Weighted clusters for the spin-1/2 Heisenberg model in a field on the orthorhombic lattice, J = (0.8, 0.6, 1), h = 1.5

Spins 1/2 sit on the infinite orthorhombic lattice (a simple cubic lattice with one coupling for each axis). Its 3D cell has one site (A), and A(1,0,0) is A shifted by (1,0,0) cells. Each cell's three bonds form three symmetry classes:
class 1, J₁ = 0.8: A–A(1,0,0) (making chains)
class 2, J₂ = 0.6: A–A(0,1,0) (making chains)
class 3, J₃ = 1: A–A(0,0,1) (making chains)
H = Σ J Sᵢ·Sⱼ − h Σ Sᶻᵢ counts each bond once, with h = 1.5 and ħ = 1. Bound the ground-state energy per site, e.

Bounds are rounded outwards (lower ones down, upper ones up), and a tiny safety margin can shift even round values. Unless stated otherwise, gaps and percentages come from the printed numbers.

Let c₁, c₂, c₃ be the means of ⟨S·S⟩ over each class and m that of ⟨Sᶻ⟩ over the sites. Then e = 0.8 c₁ + 0.6 c₂ + c₃ − 1.5 m. Let each bond take the field 0.3125 |J| from each end. One bond splits by its total Sᶻ, with levels −0.6, 0.2, −0.05, 0.45 in class 1; −0.45, 0.15, −0.0375, 0.3375 in class 2; −0.75, 0.25, −0.0625, 0.5625 in class 3. Term by term, e ≥ −0.6 − 0.45 − 0.75 = −1.8000.

Any state bounds e from above. These repeat a unit along the given cell vectors, perhaps with commuting or disjoint gates on top, so that interval arithmetic can evaluate them on the infinite lattice.
optimized unit | repeated by | e ≤
two unentangled spins | (1,1,0) (1,0,1) (0,1,1) | −0.7171
two spins with 6 commuting gates exp(−iθSᶻSᶻ), one a bond, in local axes | (1,1,0) (1,0,1) (0,1,1) | −0.8091
one 14-site cluster | (2,1,−1) (1,−1,2) (1,−2,−1) | −0.7787
one 16-site cluster joined by four 4-site gates | (2,−1,−1) (1,2,1) (0,2,−2) | −0.8062

For Anderson's cluster bound, spread one cell's total couplings, 0.8 for c₁, 0.6 for c₂, 1 for c₃ and −1.5 for m, over the matching terms in a cluster, to make an operator W. Averaged over its symmetry copies, ⟨W⟩ = e in the ground state, so e ≥ λ for its lowest eigenvalue λ. The weights can be tuned, and other terms added with weights that cancel over equivalent places, since neither changes that average. These are five of 37 clusters tried with tuned weights, each the best trade-off of bound and simplicity in its size range, except IV, picked as a weaker contrast:
I, A with its six neighbours: A, A(0,0,1), A(0,0,−1), A(0,1,0), A(0,−1,0), A(1,0,0), A(−1,0,0)
II, A with its six neighbours and two further sites: A, A(0,0,1), A(0,0,−1), A(0,1,0), A(0,−1,0), A(1,0,0), A(−1,0,0), A(0,0,2), A(0,0,−2)
III, a class-1 bond with its ten neighbours: A, A(1,0,0), A(−1,0,0), A(2,0,0), A(0,0,1), A(0,0,−1), A(1,0,1), A(1,0,−1), A(0,1,0), A(0,−1,0), A(1,1,0), A(1,−1,0)
IV, a class-2 bond with its ten neighbours: A, A(0,1,0), A(0,−1,0), A(0,2,0), A(0,0,1), A(0,0,−1), A(0,1,1), A(0,1,−1), A(1,0,0), A(−1,0,0), A(1,1,0), A(−1,1,0)
V, a class-1 bond with its ten neighbours and two further sites: A, A(1,0,0), A(−1,0,0), A(0,0,1), A(0,0,−1), A(1,0,1), A(1,0,−1), A(0,1,0), A(0,−1,0), A(2,0,0), A(1,1,0), A(1,−1,0), A(−1,0,1), A(−1,0,−1)

The table has certified lower bounds on e, with the number of free weights in brackets. The gap is from a row's best bound to the best trial state's energy, relative to that energy's magnitude, 0.8091.
cluster | sites | bonds by class | equal weights | tuned weights | added pair terms | added three-site terms | gap | seconds
I | 7 | 2+2+2 | −1.3454 | −0.9064 (3) | none free | none free | 12% | 0.9
II | 9 | 2+2+4 | −1.1927 | −0.9015 (5) | −0.8961 (9) | −0.8954 (17) | 11% | 3
III | 12 | 7+4+4 | −1.0717 | −0.8901 (6) | −0.8782 (16) | −0.8719 (57) | 7.8% | 11
IV | 12 | 4+7+4 | −1.1377 | −0.8934 (6) | −0.8813 (16) | −0.8759 (57) | 8.3% | 9
V | 14 | 9+4+6 | −1.0374 | −0.8859 (16) | −0.8705 (70) | not run | 7.6% | 29
On V, tuned weights close 66% of the gap from −1.0374 and added pair terms 6.7%.

Number the sites of III from 1 to 12. Each row's terms share its weight evenly.
for | terms | equal weight | mean in a ground state of that W | tuned weight
c₁ | 1–2 | 4/35 | −0.131 | 0.41
c₁ | 1–3, 2–4 | 8/35 | −0.186 | 0.35
c₁ | 5–7, 6–8 | 8/35 | −0.114 | 0.04
c₁ | 9–11, 10–12 | 8/35 | −0.093 | 0
c₂ | 1–9, 1–10, 2–11, 2–12 | 0.6 | −0.290 | 0.6
c₃ | 1–5, 1–6, 2–7, 2–8 | 1 | −0.418 | 1
m | 1, 2 | −0.25 | −0.157 | −0.94
m | 3, 4 | −0.25 | 0.477 | −0.09
m | 5, 6, 7, 8 | −0.5 | 0.274 | −0.32
m | 9, 10, 11, 12 | −0.5 | 0.316 | −0.15
Equal weights let m be −0.157 on site 1 but 0.477 on the equivalent site 3. Tuning gives these two terms the weights −0.47 and −0.045, and both means become 0.118 in a mixture of the tuned W's lowest states. For total Sᶻ = 0, 1, 2, 3, 4, W's lowest levels are −0.8780, −0.8898, −0.8904, −0.8764, −0.8366, and no other sector goes below the least of them. With these rounded weights, interval Cholesky factorization proves W ≥ −0.8905, so e ≥ −0.8905. The table's −0.8901 comes from a separate certificate, with the weights tuned to seven decimals.

That optimum still tells apart operators that the lattice makes equivalent. Added terms equalize the sets (a), (b) and (c) in turn, each the best of up to four tried, using five of the ten further free weights.
set | added terms | mean just before its turn | weight
(a) | Sᶻ₁Sᶻ₂ | −0.053 | −0.03
(a) | Sᶻ₂Sᶻ₄, Sᶻ₁Sᶻ₃ | −0.036 | −0.4
(a) | Sᶻ₅Sᶻ₇, Sᶻ₆Sᶻ₈ | −0.031 | 0.28
(a) | Sᶻ₉Sᶻ₁₁, Sᶻ₁₀Sᶻ₁₂ | −0.022 | 0.15
(b) | SˣSˣ + SʸSʸ on 1–11, 1–12, 2–9, 2–10 | 0.182 | −0.12
(b) | SˣSˣ + SʸSʸ on 3–9, 3–10, 4–11, 4–12 | 0.206 | 0.12
(c) | SˣSˣ + SʸSʸ on 1–7, 1–8, 2–5, 2–6 | 0.188 | −0.16
(c) | SˣSˣ + SʸSʸ on 3–5, 3–6, 4–7, 4–8 | 0.206 | 0.16
The ten earlier weights are now 0.4, 0.54, −0.08, −0.06, 0.6, 1, −0.92, −0.06, −0.35, −0.17. With this rounding, W ≥ −0.8788, so e ≥ −0.8788, a gain of 0.0117. With unrounded weights, the three steps bring 73%, 13% and 14% of the gain. The table's −0.8782 comes from a separate certificate, with all 16 free weights tuned to seven decimals.

The best lower bound is the table's entry for V with added pair terms, whose certificate isn't printed. So −0.8705 ≤ e ≤ −0.8091, which is 0.0920 to 0.1534 below the unentangled state's −0.7171. Diagonalizing 16 sites with periods (2,2,0) (2,−1,1) (1,−1,−2) gives an uncertified −0.8544.
uncertified mean | optimum of cluster V | best trial state | difference × coefficient in e
c₁ | −0.2689 | −0.2515 | 0.0139
c₂ | −0.2627 | −0.2303 | 0.0194
c₃ | −0.3215 | −0.2763 | 0.0452
m | 0.1175 | 0.1290 | −0.0173
The last column adds up to 0.0612, which differs from cluster V's gap of 0.0614 owing to rounding.

Retuning cluster III, without added terms, at other values of h gives these bounds, beside its uncertified means:
h | e ≥ | c₁ | c₂ | c₃ | m
0 | −0.8081 | −0.33 | −0.29 | −0.37 | 0.00
0.5 | −0.8145 | −0.32 | −0.29 | −0.37 | 0.03
1 | −0.8425 | −0.30 | −0.28 | −0.35 | 0.08
2 | −0.9626 | −0.24 | −0.24 | −0.29 | 0.17
2.5 | −1.0543 | −0.20 | −0.20 | −0.25 | 0.21
3.5 | −1.3127 | −0.07 | −0.08 | −0.10 | 0.32
Used as a trial state at another h, the original ground state has energy e + (−m)(h − 1.5), which can't be below that row's bound. Since e ≤ −0.8091, h = 2.5 gives m ≤ (−1.0543 + 0.8091)/(−1) ≤ 0.246 and h = 0 gives m ≥ (−0.8081 + 0.8091)/1.5 ≥ 0.000.